Bounds on the addition energy of a 10-site piece of the triangular lattice in the Hubbard model

The sites, with one orbital each, lie on a triangular grid:

 1   2   3   4
   5       6
 7   8   9
      10

The 14 nearest-neighbour bonds are 1–2–3–4, 7–8–9–10, 1–5, 2–5, 3–6, 4–6, 5–7, 5–8, 6–9 and 8–10. The Hamiltonian is H = −t Σ hᵢⱼ + U Σ nᵢ↑nᵢ↓, where hᵢⱼ = Σσ (c†ᵢσ cⱼσ + h.c.) hops along a bond. Here t = 1 and U = 8, so energies are in units of t.

E(N) is the lowest energy of this finite lattice model with N electrons and any spin. We bound Δ = E(6) + E(4) − 2E(5).

Bounds are rounded outwards (lower ones down, upper ones up). Differences and percentages come from the printed numbers.

The one-electron levels are −2.9699, −2.0863, −1.8794, −0.4770, 0.3473, 0.6658, 1.2829, 1.5321, 1.5844 and 2, so five free electrons leave an open shell, with one in the orbital at −1.8794. Site by site, the frontier orbital is (0.41, 0.46, 0.16, 0, 0.30, −0.16, 0, −0.30, −0.46, −0.41) at −1.8794.

energy | N = 4 | N = 5 | N = 6 | second difference
free electrons | −10.1124 | −11.9918 | −13.8712 | 0.0000
least interaction energy | 0 | 0 | 0 | 0
best determinant found (upper bounds) | −7.837 | −7.857 | −7.584 | 0.293
Lanczos vector (upper bounds) | −8.659 | −9.522 | −10.085 | 0.300

The Lanczos vectors have spins 1, 1/2 and 0. To prove Δ > 0, lower bounds on E(4) and E(6) must add up to more than 2×(−9.522) = −19.044. For each N we minimize ⟨H⟩ over moments for which ⟨A†B⟩ is a positive semidefinite matrix and ⟨A†(Σnᵢ − N)⟩ = 0, averaging over the symmetry (1↔10, 2↔9, 3↔6, 5↔8), and verify the dual solution in interval arithmetic. For N = 5 every multiplet has a member with total Sᶻ = ½, so that is fixed too. Rung 0 draws A and B from 1, cᵢσ, nᵢ, nᵢ↑nᵢ↓, cᵢ↑cᵢ↓ and the spins Sᵢ, and each later rung adds a family, all together with adjoints, spin-rotated images and i ↔ j.

rung | added | most moments | seconds | E(4) ≥ | E(5) ≥ | E(6) ≥ | Δ ≥ | Δ ≤
0 | – | 331 | 0.2 | −10.113 | −11.992 | −13.872 | −4.941 | 5.240
1 | nᵢ↓cᵢ↑ on the 10 sites | 473 | 0.3 | −9.688 | −10.766 | −11.223 | −1.867 | 2.788
2 | Sᶻᵢcⱼ↑ + S⁻ᵢcⱼ↓ on the 14 bonds | 1288 | 2.9 | −9.062 | −9.955 | −10.406 | −0.424 | 1.166
3 | Sᶻᵢcₖ↑ + S⁻ᵢcₖ↓ on the 16 pairs i, k two bonds apart | 3077 | 23 | −8.966 | −9.873 | −10.304 | −0.226 | 1.002
4 | c†ᵢσ cⱼσ′ and cᵢσ cⱼσ′ on the 14 bonds | 4087 | 39 | −8.925 | −9.817 | −10.291 | −0.172 | 0.890
5 | Sᵢ×Sⱼ on the 14 bonds | 4466 | 46 | −8.922 | −9.811 | −10.290 | −0.168 | 0.878

No rung decides the sign of Δ, which the trial states put at 0.300. The last brackets on the three energies are 0.263, 0.289 and 0.205 wide, which makes that on Δ 1.046 wide, or 349% of the trial states' |Δ|.

Rung 2 gives these bounds when it is told less about the sector.

rung 2 with | E(4) ≥ | E(5) ≥ | E(6) ≥ | Δ ≥ | Δ ≤
no condition on Sᶻ | −9.062 | −10.045 | −10.406 | −0.424 | 1.346
only ⟨Σnᵢ⟩ = N | −9.062 | −10.045 | −10.407 | −0.425 | 1.346

These are some of the last rung's uncertified moments, with the symmetry-averaged trial states' in brackets.

moment | N = 4 | N = 5 | N = 6
⟨n₁⟩ | 0.334 (0.356) | 0.437 (0.399) | 0.581 (0.582)
⟨n₂⟩ | 0.432 (0.434) | 0.516 (0.462) | 0.608 (0.607)
⟨n₃⟩ | 0.431 (0.399) | 0.549 (0.609) | 0.629 (0.640)
⟨n₄⟩ | 0.347 (0.323) | 0.487 (0.567) | 0.606 (0.616)
⟨n₅⟩ | 0.484 (0.493) | 0.551 (0.539) | 0.626 (0.634)
⟨n₇⟩ | 0.292 (0.312) | 0.410 (0.415) | 0.508 (0.457)
Σ⟨nᵢ↑nᵢ↓⟩ | 0.052 (0.067) | 0.104 (0.132) | 0.179 (0.205)

Around other electron numbers, rung 2 gives:

N | E(N) ≥ | E(N) ≤ | Δ ≥ | trial Δ | Δ ≤
2 | −5.629 | −5.562 | – | – | –
3 | −7.518 | −7.316 | −0.059 | 0.411 | 0.815
4 | −9.062 | −8.659 | −0.155 | 0.480 | 1.286
5 | −9.955 | −9.522 | −0.424 | 0.300 | 1.166
6 | −10.406 | −10.085 | 0.275 | 1.037 | 1.679
7 | −9.940 | −9.611 | −0.079 | 0.743 | 1.401
8 | −8.895 | −8.394 | −0.161 | 0.849 | 1.851
9 | −7.009 | −6.328 | – | – | –